Which cubic operators a lower bound can do without

Example 1: thiozone with its S1–S2 and S2–S3 bonds stretched to 4.40 Å, in 6-31G

Thiozone (S₃, SMILES S=S=S, with its heavy atoms numbered from the left), with its S1–S2 and S2–S3 bonds stretched from 1.93 to 4.40 Å. Its nuclei are fixed at these points, in Å:
S1 0 −3.73 0.778
S2 0 0 −1.556
S3 0 3.73 0.778
We keep 18 electrons in 24 localized RHF/6-31G orbitals, and freeze 30 core electrons. Filled in Hartree–Fock: 1 = s(S1), 2 = px(S1), 3 = p(S1), 4 = s(S2), 5 = py(S2), 6 = pz(S2), 7 = s(S3), 8 = px(S3), 9 = p(S3). Empty: 10 = p′(S1), 11 = px(S2), 12 = p′(S3). Outer (empty, and beyond the valence shells): 13–16 = s, px, py, pz on S1; 17–20 = s, px, py, pz on S2; 21–24 = s, px, py, pz on S3.

H is the Hamiltonian in these orbitals, defined by its integrals rounded to doubles, and E₀ is its lowest singlet energy, in this finite basis and not the continuum. Energies are in millihartree, measured from the Hartree–Fock energy, rounded to −1192.17736 hartree. Hartree–Fock means the solution that our iterations reach, which need not be the lowest. Bounds are proved, rounding errors included, and other numbers are only computed. The bounds are rounded outwards, and the windows between them come from the printed numbers. A solve can stop short of its optimum, usually by under 0.1 millihartree, so two solves of the same program can differ slightly.

A lower bound L comes from a semidefinite program that writes H − L as a sum of squares, plus terms that vanish at this electron number and spin. The P, Q and G conditions supply the squares O†O in which O is a sum of terms a_p a_q (P), of terms a†_p a†_q (Q), or of terms a†_p a_q and a constant (G). The T2′ condition supplies (C + u)†(C + u) + (C + v)(C + v)†, whose three-body parts cancel. Here C is a sum of cubic terms a†_p a_q a_r, and u and v are sums of single annihilators. We use the doublet part of T2′, in which C has spin ½ and is a sum of terms E_pq a_r, where E_pq = a†_p↑ a_q↑ + a†_p↓ a_q↓. The dual program minimizes the energy over one- and two-electron density matrices that give the vanishing terms a zero mean and no allowed square a negative one. No real state need have these relaxed density matrices. A square's mean is a quadratic form in its coefficients, so each condition says that this form's matrix has no negative eigenvalue. To write it, we normal-order the terms with respect to Hartree–Fock, and count distinct products of spin-orbital operators as orthonormal.

An upper bound comes from a trial state, for which we try two or more choices of orbitals and starting point, suggested by a rough solve with T2′, and keep the most promising. Apart from the bound, we compute the state's second-order perturbation correction, from a random sample of its terms if there are too many to sum.

A selected-CI trial state of about 2 million determinants in localized orbitals gives E₀ ≤ −306.6, and second-order perturbation theory would lower its energy by 0.13. P, Q and G give E₀ ≥ −356.0, so the window between the bounds is 49.4 wide.

The whole T2′ matrix has rows for 24³ = 13824 index triples pqr. It gives E₀ ≥ −314.1, a window of 7.5. We now shrink it. Each round tries removing each of several sets of triples, solves again, and keeps the removal that loses least per triple. Where two tries are the same up to symmetry, we may solve just one. We stop after 11 rounds, or sooner if we have lost 40% of the whole matrix's gain or have fewer than four candidates.

The sets are built from these groups of orbitals. A group's change in occupation is the sum of |occupation − Hartree–Fock occupation| over its orbitals.
group | orbitals | change in occupation in the trial state
filled(S1) | 1–3 | 1.035
filled(S2) | 4–6 | 1.024
filled(S3) | 7–9 | 1.035
p′(S1) | 10 | 1.004
px(S2) | 11 | 0.997
p′(S3) | 12 | 1.004
outer(S) | 13–24 | 0.090

Two measures of a set come from the present certificate, before any new solve. Its weight is its share of the squared coefficients of all the cubic terms. Its deletion cost is the mean that the squares would have at the relaxed density matrices, where they now vanish, if we just deleted those terms.

We consider the sets of triples with at least k indices in a union of up to k groups, for k = 1, 2 or 3. A round's candidates are those that hold between 5% and 60% of the remaining triples, counting as one any that would remove the same triples. We measure them all, or a random 50 if there are more. If there are more than eight, we try the five with the lowest ratio of deletion cost to (triples removed)^1.5, and three others at random.

Round 1, with 13824 triples. We try 8 of the 45 candidates.
set | triples | weight | deletion cost
(a) at least one index in filled(S3) | 4563 | 27% | 206
(b) all three indices in outer(S) | 1728 | 3.9% | 2.7
(c) at least two indices in outer(S) | 6912 | 47% | 31.1
(d) at least two indices in filled(S1) ∪ px(S2) | 1024 | 18% | 500
(e) at least two indices in filled(S3) ∪ px(S2) | 1024 | 18% | 501
(f) all three indices in filled(S1) ∪ filled(S3) ∪ outer(S) | 5832 | 38% | 101
(g) all three indices in filled(S1) ∪ p′(S1) ∪ outer(S) | 4096 | 33% | 61.3
(h) all three indices in filled(S2) ∪ px(S2) ∪ outer(S) | 4096 | 33% | 42.2
Losses (here and below, from the unrounded bounds), smallest first: (b) 0.42, (c) 11.6, (d) 11.8, (e) 11.8, (g) 13.6, (a) 14.1, (h) 14.5, (f) 21.5.
We remove (b), which leaves E₀ ≥ −314.5, a window of 7.9.

Round 2, with 12096 triples. We try 8 of the 41 candidates.
set | triples | weight | deletion cost
(a) at least one index in filled(S2) | 4563 | 34% | 108
(b) at least two indices in outer(S) | 5184 | 44% | 29.4
(c) at least two indices in filled(S1) ∪ filled(S3) | 2160 | 33% | 287
(d) at least two indices in filled(S2) ∪ px(S2) | 1024 | 17% | 68.6
(e) at least two indices in p′(S1) ∪ outer(S) | 6046 | 47% | 172
(f) at least two indices in px(S2) ∪ outer(S) | 6046 | 47% | 169
(g) all three indices in filled(S1) ∪ filled(S2) ∪ filled(S3) | 729 | 30% | 83.9
(h) all three indices in filled(S1) ∪ filled(S3) ∪ outer(S) | 4104 | 36% | 80.5
Losses, smallest first: (g) 9.5, (b) 11.2, (d) 12.1, (a) 17.7, (f) 19.2, (c) 19.4, (e) 19.5, (h) 21.0.
We remove (b), which leaves E₀ ≥ −325.7, a window of 19.1.

Round 3, with 6912 triples. We try 8 of the 43 candidates.
set | triples | weight | deletion cost
(a) at least one index in filled(S1) | 3267 | 32% | 36.2
(b) at least one index in filled(S2) | 3267 | 34% | 38.5
(c) at least one index in filled(S3) | 3267 | 32% | 36.2
(d) at least two indices in filled(S1) ∪ px(S2) | 1024 | 29% | 52.5
(e) at least two indices in filled(S1) ∪ outer(S) | 2538 | 30% | 38.5
(f) at least two indices in filled(S3) ∪ p′(S1) | 1024 | 29% | 48.6
(g) at least two indices in filled(S3) ∪ p′(S3) | 1024 | 33% | 26.3
(h) at least two indices in filled(S3) ∪ outer(S) | 2538 | 30% | 38.5
Losses, smallest first: (e) 10.4, (h) 10.4, (g) 10.8, (a) 11.0, (c) 11.0, (f) 12.9, (d) 13.0, (b) 13.7.
We remove (a), which leaves E₀ ≥ −336.7, a window of 30.1.

Of the 41.9 that the whole matrix gains over P, Q and G, 88% of the triples keep 99% and 26% of the triples keep 46%.

Example 2: nitroxyl with its O–N–H angle at 135°, in 6-31G

The definitions and methods carry over from above, with every symbol now referring to this example.

Nitroxyl (HNO, SMILES N=O), with its O–N–H angle set to 135°. Its nuclei are fixed at these points, in Å:
N 0.197 0.52 0
O −0.322 −0.564 0
H 1.198 0.873 0
We keep 12 electrons in 18 localized RHF/6-31G orbitals, and freeze 4 core electrons. Filled in Hartree–Fock: 1 = sp(N), 2 = σ(N–O), 3 = πz(N–O), 4 = σ(N–H), 5 = sp(O), 6 = p(O). Empty: 7 = σ*(N–O), 8 = πz*(N–O), 9 = σ*(N–H). Outer (empty, and beyond the valence shells): 10–13 = s, px, py, pz on N; 14–17 = s, px, py, pz on O; 18 = s on H.

Energies are in millihartree, measured from the Hartree–Fock energy, rounded to −129.68643 hartree.

A selected-CI trial state of about 500,000 determinants in localized orbitals gives E₀ ≤ −258.4, and second-order perturbation theory would lower its energy by 0.48. P, Q and G give E₀ ≥ −323.4, so the window between the bounds is 65.0 wide.

The whole T2′ matrix has rows for 18³ = 5832 index triples pqr. It gives E₀ ≥ −261.2, a window of 2.8. We now shrink it.

The sets are built from these groups of orbitals.
group | orbitals | change in occupation in the trial state
sp(N) | 1 | 0.039
σ(N–O) | 2, 7 | 0.065
πz(N–O) | 3, 8 | 0.229
σ(N–H) | 4, 9 | 0.072
filled(O) | 5, 6 | 0.052
outer(heavy atoms) | 10–17 | 0.063
outer(H) | 18 | 0.002

We consider the sets of triples with at least k indices in a union of up to k groups, for k = 1, 2 or 3.

Round 1, with 5832 triples. We try 8 of the 49 candidates.
set | triples | weight | deletion cost
(a) at least one index in σ(N–O) | 1736 | 23% | 65.4
(b) all three indices in outer(heavy atoms) | 512 | 2.2% | 0.31
(c) at least two indices in outer(heavy atoms) | 2432 | 41% | 19.1
(d) at least one index in outer(H) | 919 | 11% | 3.2
(e) all three indices in σ(N–H) ∪ outer(heavy atoms) | 1000 | 10% | 17.3
(f) at least two indices in filled(O) ∪ outer(heavy atoms) | 3400 | 56% | 56.7
(g) all three indices in outer(heavy atoms) ∪ outer(H) | 729 | 3.0% | 0.39
(h) at least two indices in outer(heavy atoms) ∪ outer(H) | 2916 | 50% | 20.3
Losses (here and below, from the unrounded bounds), smallest first: (b) 0.16, (g) 0.19, (d) 2.5, (e) 4.6, (c) 10.5, (h) 11.6, (f) 29.6, (a) 40.7.
We remove (g), which leaves E₀ ≥ −261.3, a window of 2.9.

Round 2, with 5103 triples. We try 8 of the 46 candidates.
set | triples | weight | deletion cost
(a) at least two indices in outer(heavy atoms) | 1728 | 41% | 18.5
(b) at least one index in outer(H) | 702 | 10% | 2.7
(c) at least two indices in sp(N) ∪ outer(heavy atoms) | 2212 | 48% | 38.7
(d) at least two indices in πz(N–O) ∪ filled(O) | 736 | 21% | 89.6
(e) at least two indices in σ(N–H) ∪ outer(heavy atoms) | 2696 | 56% | 53.4
(f) at least two indices in outer(heavy atoms) ∪ outer(H) | 2187 | 49% | 19.7
(g) all three indices in sp(N) ∪ σ(N–H) ∪ outer(heavy atoms) | 819 | 19% | 33.3
(h) all three indices in σ(N–O) ∪ filled(O) ∪ outer(heavy atoms) | 1216 | 28% | 52.1
Losses, smallest first: (b) 2.5, (a) 10.3, (g) 10.4, (f) 11.4, (h) 19.7, (c) 22.0, (d) 28.1, (e) 30.0.
We remove (b), which leaves E₀ ≥ −263.8, a window of 5.4.

Round 3, with 4401 triples. We try 8 of the 35 candidates.
set | triples | weight | deletion cost
(a) at least one index in σ(N–H) | 1538 | 65% | 29.2
(b) at least two indices in outer(heavy atoms) | 1728 | 46% | 38.9
(c) at least two indices in sp(N) ∪ outer(heavy atoms) | 2161 | 52% | 60.0
(d) at least two indices in πz(N–O) ∪ outer(heavy atoms) | 2588 | 59% | 116
(e) all three indices in σ(N–H) ∪ outer(heavy atoms) | 488 | 34% | 31.9
(f) at least two indices in σ(N–H) ∪ outer(heavy atoms) | 2588 | 54% | 63.3
(g) all three indices in filled(O) ∪ outer(heavy atoms) | 488 | 6.6% | 23.8
(h) at least two indices in filled(O) ∪ outer(heavy atoms) | 2588 | 61% | 72.6
Losses, smallest first: (e) 5.3, (g) 7.7, (b) 11.5, (c) 22.7, (f) 29.5, (h) 30.5, (a) 31.2, (d) 40.5.
We remove (b), which leaves E₀ ≥ −275.3, a window of 16.9.

Round 4, with 2673 triples. We try 8 of the 38 candidates.
set | triples | weight | deletion cost
(a) at least one index in σ(N–O) | 1154 | 40% | 53.7
(b) at least one index in σ(N–H) | 1154 | 36% | 35.0
(c) at least one index in filled(O) | 1154 | 39% | 57.0
(d) at least two indices in σ(N–O) ∪ filled(O) | 688 | 37% | 51.5
(e) at least two indices in σ(N–O) ∪ outer(heavy atoms) | 860 | 30% | 33.7
(f) at least two indices in πz(N–O) ∪ outer(heavy atoms) | 860 | 27% | 54.9
(g) at least two indices in σ(N–H) ∪ filled(O) | 688 | 37% | 44.9
(h) at least two indices in σ(N–H) ∪ outer(heavy atoms) | 860 | 29% | 26.3
Losses, smallest first: (h) 18.0, (e) 24.5, (g) 25.7, (d) 26.2, (f) 29.0, (b) 29.3, (c) 29.4, (a) 37.4.
We remove (h), which leaves E₀ ≥ −293.3, a window of 34.9.

Of the 62.2 that the whole matrix gains over P, Q and G, 88% of the triples keep 100%, 75% of the triples keep 96% and 31% of the triples keep 48%.

Example 3: nitrosyl fluoride with its O–N bond stretched to 1.45 Å, in 6-31G

The definitions and methods carry over from above, with every symbol now referring to this example.

Nitrosyl fluoride (FNO, SMILES O=NF), with its O–N bond stretched from 1.14 to 1.45 Å. Its nuclei are fixed at these points, in Å:
O −0.412 −1.212 0
N 0.573 −0.148 0
F −0.08 1.193 0
We keep 18 electrons in 24 localized RHF/6-31G orbitals, and freeze 6 core electrons. Filled in Hartree–Fock: 1 = s(O), 2 = p(O), 3 = σ(O–N), 4 = πz(O–N), 5 = sp(N), 6 = σ(N–F), 7 = s(F), 8 = p(F), 9 = pz(F). Empty: 10 = σ*(O–N), 11 = πz*(O–N), 12 = σ*(N–F). Outer (empty, and beyond the valence shells): 13–16 = s, px, py, pz on O; 17–20 = s, px, py, pz on N; 21–24 = s, px, py, pz on F.

Energies are in millihartree, measured from the Hartree–Fock energy, rounded to −228.40943 hartree.

A selected-CI trial state of about 500,000 determinants in localized orbitals gives E₀ ≤ −459.2, and second-order perturbation theory would lower its energy by 6.7. P, Q and G give E₀ ≥ −567.8, so the window between the bounds is 108.6 wide.

The whole T2′ matrix has rows for 24³ = 13824 index triples pqr. It gives E₀ ≥ −472.2, a window of 13.0. We now shrink it.

The sets are built from these groups of orbitals.
group | orbitals | change in occupation in the trial state
filled(O) | 1, 2 | 0.063
σ(O–N) | 3, 10 | 0.164
πz(O–N) | 4, 11 | 0.409
sp(N) | 5 | 0.042
σ(N–F) | 6, 12 | 0.175
filled(F) | 7–9 | 0.068
outer(heavy atoms) | 13–24 | 0.102

We consider the sets of triples with at least k indices in a union of up to k groups, for k = 1, 2 or 3.

Round 1, with 13824 triples. We try 8 of the 41 candidates.
set | triples | weight | deletion cost
(a) all three indices in outer(heavy atoms) | 1728 | 4.4% | 2.0
(b) at least two indices in outer(heavy atoms) | 6912 | 48% | 43.0
(c) at least two indices in filled(O) ∪ σ(N–F) | 1024 | 15% | 93.2
(d) at least two indices in sp(N) ∪ filled(F) | 1024 | 19% | 73.7
(e) all three indices in sp(N) ∪ outer(heavy atoms) | 2197 | 10% | 10.2
(f) at least two indices in sp(N) ∪ outer(heavy atoms) | 7774 | 53% | 64.2
(g) all three indices in filled(O) ∪ sp(N) ∪ outer(heavy atoms) | 3375 | 21% | 33.5
(h) all three indices in filled(O) ∪ filled(F) ∪ outer(heavy atoms) | 4913 | 29% | 75.3
Losses (here and below, from the unrounded bounds), smallest first: (a) 0.50, (e) 4.4, (d) 13.2, (g) 15.8, (b) 18.6, (h) 25.5, (c) 33.1, (f) 35.2.
We remove (a), which leaves E₀ ≥ −472.7, a window of 13.5.

Round 2, with 12096 triples. We try 8 of the 43 candidates.
set | triples | weight | deletion cost
(a) at least two indices in outer(heavy atoms) | 5184 | 48% | 40.0
(b) at least two indices in filled(O) ∪ outer(heavy atoms) | 6896 | 59% | 80.7
(c) at least two indices in σ(O–N) ∪ outer(heavy atoms) | 6896 | 55% | 103
(d) at least two indices in sp(N) ∪ filled(F) | 1024 | 19% | 71.9
(e) at least two indices in sp(N) ∪ outer(heavy atoms) | 6046 | 53% | 60.8
(f) at least two indices in σ(N–F) ∪ outer(heavy atoms) | 6896 | 57% | 113
(g) all three indices in σ(O–N) ∪ filled(F) ∪ outer(heavy atoms) | 3185 | 24% | 76.1
(h) all three indices in πz(O–N) ∪ filled(F) ∪ outer(heavy atoms) | 3185 | 28% | 90.5
Losses, smallest first: (d) 14.6, (a) 18.1, (g) 25.4, (h) 27.4, (e) 34.7, (b) 42.7, (c) 50.9, (f) 51.2.
We remove (a), which leaves E₀ ≥ −490.8, a window of 31.6.

Round 3, with 6912 triples. We try 8 of the 44 candidates.
set | triples | weight | deletion cost
(a) at least one index in filled(O) | 2312 | 23% | 67.0
(b) at least one index in σ(O–N) | 2312 | 26% | 75.9
(c) at least one index in πz(O–N) | 2312 | 26% | 82.2
(d) at least one index in σ(N–F) | 2312 | 34% | 76.2
(e) at least one index in filled(F) | 3267 | 40% | 84.1
(f) at least two indices in filled(O) ∪ outer(heavy atoms) | 1712 | 18% | 47.0
(g) at least two indices in filled(F) ∪ outer(heavy atoms) | 2538 | 35% | 65.6
(h) all three indices in πz(O–N) ∪ sp(N) ∪ outer(heavy atoms) | 351 | 10% | 36.1
Losses, smallest first: (h) 16.9, (f) 24.6, (g) 25.6, (e) 35.9, (a) 37.3, (c) 45.1, (d) 48.2, (b) 48.4.
We remove (g), which leaves E₀ ≥ −516.4, a window of 57.2.

Of the 95.6 that the whole matrix gains over P, Q and G, 88% of the triples keep 99% and 32% of the triples keep 54%.

Example 4: silylacetylene with its C2–C1–H4 angle at 180°, in the valence orbitals of 6-31G

The definitions and methods carry over from above, with every symbol now referring to this example.

Silylacetylene (C₂H₄Si, SMILES C#C[SiH3], with its heavy atoms numbered from the left), with its C2–C1–H4 angle set to 180°. Its nuclei are fixed at these points, in Å:
C1 1.526 −1.261 0
C2 0.599 −0.495 0
Si −0.826 0.682 0
H4 2.337 −1.932 0
H5 −1.62 0.436 1.206
H6 −0.29 2.046 0
H7 −1.62 0.436 −1.206
We keep 16 electrons in 16 localized RHF/6-31G valence orbitals, freeze 14 core electrons and leave out everything beyond the span of the intrinsic atomic orbitals (built on a minimal ANO-RCC basis). Filled in Hartree–Fock: 1 = σ(C1–C2), 2 = π(C1–C2), 3 = πz(C1–C2), 4 = σ(C1–H4), 5 = σ(C2–Si), 6 = σ(Si–H5), 7 = σ(Si–H6), 8 = σ(Si–H7). Empty: 9 = σ*(C1–C2), 10 = π*(C1–C2), 11 = πz*(C1–C2), 12 = σ*(C1–H4), 13 = σ*(C2–Si), 14 = σ*(Si–H5), 15 = σ*(Si–H6), 16 = σ*(Si–H7).

Energies are in millihartree, measured from the Hartree–Fock energy, rounded to −366.83710 hartree.

A selected-CI trial state of about 1 million determinants in localized orbitals gives E₀ ≤ −194.5, and second-order perturbation theory would lower its energy by 0.04. P, Q and G give E₀ ≥ −251.7, so the window between the bounds is 57.2 wide.

The whole T2′ matrix has rows for 16³ = 4096 index triples pqr. It gives E₀ ≥ −196.4, a window of 1.9. We now shrink it.

We sort the orbitals into classes: b = 4, 6–8 (filled bonds to H); B = 12, 14–16 (empty antibonds to H); f = 1–3, 5 (other filled); e = 9–11, 13 (other empty). A pattern such as e†be stands for the terms a†_p a_q a_r with p in e, one of q and r in b and the other in e, and ∗ is any orbital.

We consider the patterns with at most one ∗.

Round 1, with 4096 triples. We try 8 of the 26 candidates.
set | triples | weight | deletion cost
b†f∗ | 448 | 9.4% | 4.1
B†b∗ | 448 | 13% | 28.4
B†e∗ | 448 | 9.0% | 4.0
f†b∗ | 448 | 3.4% | 2.0
f†f∗ | 448 | 15% | 9.8
e†b∗ | 448 | 3.1% | 6.6
e†B∗ | 448 | 3.8% | 2.0
∗†Bf | 512 | 11% | 5.7
Losses (here and below, from the unrounded bounds), smallest first: f†b∗ 0.35, b†f∗ 0.41, e†B∗ 0.46, B†e∗ 0.59, ∗†Bf 0.75, e†b∗ 1.1, B†b∗ 1.8, f†f∗ 3.0.
We remove f†b∗, which leaves E₀ ≥ −196.7, a window of 2.2.

Round 2, with 3648 triples. We try 8 of the 25 candidates.
set | triples | weight | deletion cost
b†b∗ | 448 | 32% | 13.9
b†f∗ | 448 | 9.3% | 4.3
B†e∗ | 448 | 10% | 4.7
e†b∗ | 448 | 1.7% | 5.0
e†B∗ | 448 | 4.4% | 2.8
∗†bB | 384 | 23% | 9.1
∗†Bf | 512 | 11% | 6.4
∗†ff | 256 | 6.8% | 44.9
Losses, smallest first: e†B∗ 0.60, B†e∗ 0.81, b†f∗ 1.0, ∗†Bf 1.3, e†b∗ 2.1, ∗†bB 2.2, ∗†ff 2.3, b†b∗ 2.6.
We remove e†B∗, which leaves E₀ ≥ −197.3, a window of 2.8.

Round 3, with 3200 triples. We try 8 of the 24 candidates.
set | triples | weight | deletion cost
b†B∗ | 448 | 12% | 23.7
b†f∗ | 448 | 9.9% | 4.8
B†e∗ | 448 | 9.9% | 4.8
f†B∗ | 320 | 0.6% | 4.6
∗†be | 384 | 10% | 4.7
∗†Bf | 384 | 9.3% | 4.6
∗†Be | 384 | 7.6% | 10.3
∗†ff | 256 | 6.8% | 42.6
Losses, smallest first: ∗†Bf 1.1, b†f∗ 1.3, ∗†be 1.3, B†e∗ 1.7, f†B∗ 2.2, ∗†ff 2.7, b†B∗ 2.9, ∗†Be 3.2.
We remove ∗†Bf, which leaves E₀ ≥ −198.4, a window of 3.9.

Round 4, with 2816 triples. We try 8 of the 23 candidates.
set | triples | weight | deletion cost
b†f∗ | 320 | 2.1% | 0.60
B†b∗ | 448 | 18% | 27.4
B†f∗ | 320 | 1.0% | 3.3
B†e∗ | 448 | 16% | 7.8
e†b∗ | 320 | 0.6% | 4.5
∗†bf | 384 | 1.1% | 5.8
∗†fe | 512 | 16% | 13.0
∗†ee | 256 | 7.9% | 44.0
Losses, smallest first: b†f∗ 0.98, B†e∗ 2.1, B†f∗ 2.3, e†b∗ 2.7, ∗†ee 3.2, ∗†bf 3.6, B†b∗ 3.9, ∗†fe 5.7.
We remove b†f∗, which leaves E₀ ≥ −199.4, a window of 4.9.

Round 5, with 2496 triples. We try 8 of the 35 candidates.
set | triples | weight | deletion cost
b†e∗ | 320 | 13% | 11.3
B†be | 128 | 1.0% | 0.48
B†fe | 128 | 0.8% | 0.22
B†f∗ | 320 | 0.9% | 3.3
f†B∗ | 192 | 0.2% | 5.1
e†be | 128 | 0.5% | 0.18
e†b∗ | 320 | 0.7% | 4.5
∗†BB | 192 | 5.9% | 19.2
Losses, smallest first: e†be 0.29, B†be 0.53, B†fe 0.66, ∗†BB 2.3, B†f∗ 2.6, b†e∗ 2.8, f†B∗ 3.0, e†b∗ 3.1.
We remove e†be, which leaves E₀ ≥ −199.7, a window of 5.2.

Round 6, with 2368 triples. We try 8 of the 34 candidates.
set | triples | weight | deletion cost
B†bB | 128 | 15% | 6.6
B†be | 128 | 1.4% | 0.68
B†fe | 128 | 0.8% | 0.21
B†f∗ | 320 | 0.9% | 3.4
B†e∗ | 448 | 16% | 7.8
e†b∗ | 192 | 0.2% | 4.5
e†e∗ | 192 | 12% | 10.0
∗†bf | 256 | 0.3% | 5.8
Losses, smallest first: B†fe 0.70, B†be 0.81, B†bB 0.95, B†e∗ 2.7, e†e∗ 2.7, e†b∗ 2.8, B†f∗ 3.0, ∗†bf 3.7.
We remove B†fe, which leaves E₀ ≥ −200.4, a window of 5.9.

Round 7, with 2240 triples. We try 8 of the 33 candidates.
set | triples | weight | deletion cost
B†bf | 128 | 0.1% | 2.1
B†be | 128 | 1.2% | 0.62
B†Be | 128 | 12% | 6.5
B†f∗ | 192 | 0.1% | 3.2
B†e∗ | 320 | 14% | 7.3
∗†bf | 256 | 0.3% | 6.1
∗†BB | 192 | 6.2% | 17.4
∗†fe | 256 | 17% | 14.6
Losses, smallest first: B†be 0.74, B†Be 0.96, B†bf 1.8, B†e∗ 2.0, B†f∗ 2.2, ∗†BB 2.3, ∗†bf 4.0, ∗†fe 5.2.
We remove B†be, which leaves E₀ ≥ −201.1, a window of 6.6.

Round 8, with 2112 triples. We try 8 of the 31 candidates.
set | triples | weight | deletion cost
b†Be | 128 | 0.1% | 2.1
B†bf | 128 | 0.1% | 2.1
B†f∗ | 192 | 0.1% | 3.1
f†B∗ | 192 | 0.2% | 4.7
e†b∗ | 192 | 0.2% | 4.5
∗†bb | 192 | 5.8% | 17.3
∗†bB | 256 | 29% | 12.8
∗†bf | 256 | 0.3% | 5.9
Losses, smallest first: b†Be 1.6, B†bf 1.7, B†f∗ 2.1, ∗†bb 2.3, e†b∗ 2.9, f†B∗ 3.1, ∗†bB 3.2, ∗†bf 3.9.
We remove B†f∗, which leaves E₀ ≥ −203.2, a window of 8.7.

Round 9, with 1920 triples. We try 8 of the 28 candidates.
set | triples | weight | deletion cost
b†Be | 128 | 0.2% | 3.4
b†e∗ | 320 | 15% | 13.2
f†Be | 128 | 0.3% | 6.5
f†e∗ | 320 | 15% | 64.3
e†bf | 128 | 0.1% | 2.7
e†b∗ | 192 | 0.1% | 3.0
e†e∗ | 192 | 15% | 12.3
∗†Be | 384 | 14% | 16.7
Losses, smallest first: e†bf 2.2, e†b∗ 2.4, b†Be 3.8, e†e∗ 3.8, b†e∗ 5.9, f†Be 6.2, ∗†Be 8.9, f†e∗ 10.1.
We remove e†b∗, which leaves E₀ ≥ −205.6, a window of 11.1.

Round 10, with 1728 triples. We try 8 of the 26 candidates.
set | triples | weight | deletion cost
b†Be | 128 | 0.2% | 4.0
b†e∗ | 320 | 15% | 14.3
B†B∗ | 320 | 30% | 12.9
B†e∗ | 192 | 13% | 6.2
f†B∗ | 192 | 0.4% | 8.1
∗†bb | 128 | 2.3% | 4.9
∗†Be | 384 | 12% | 17.0
∗†ee | 256 | 10% | 57.5
Losses, smallest first: ∗†bb 1.0, B†e∗ 1.6, B†B∗ 3.8, b†Be 5.7, f†B∗ 9.2, b†e∗ 9.8, ∗†ee 10.4, ∗†Be 13.8.
We remove ∗†bb, which leaves E₀ ≥ −206.6, a window of 12.1.

Round 11, with 1600 triples. We try 8 of the 24 candidates.
set | triples | weight | deletion cost
b†b∗ | 256 | 40% | 21.2
b†e∗ | 320 | 14% | 13.8
B†bB | 128 | 9.4% | 2.9
B†Be | 128 | 10% | 5.1
B†B∗ | 320 | 27% | 10.7
B†e∗ | 192 | 11% | 5.4
∗†Be | 384 | 11% | 15.8
∗†ee | 256 | 9.7% | 55.4
Losses, smallest first: B†Be 1.1, B†e∗ 1.7, B†bB 2.2, b†b∗ 4.4, B†B∗ 5.3, ∗†ee 12.6, b†e∗ 12.8, ∗†Be 15.2.
We remove B†Be, which leaves E₀ ≥ −207.7, a window of 13.2.

Of the 55.3 that the whole matrix gains over P, Q and G, 78% of the triples keep 98%, 52% of the triples keep 92% and 36% of the triples keep 80%.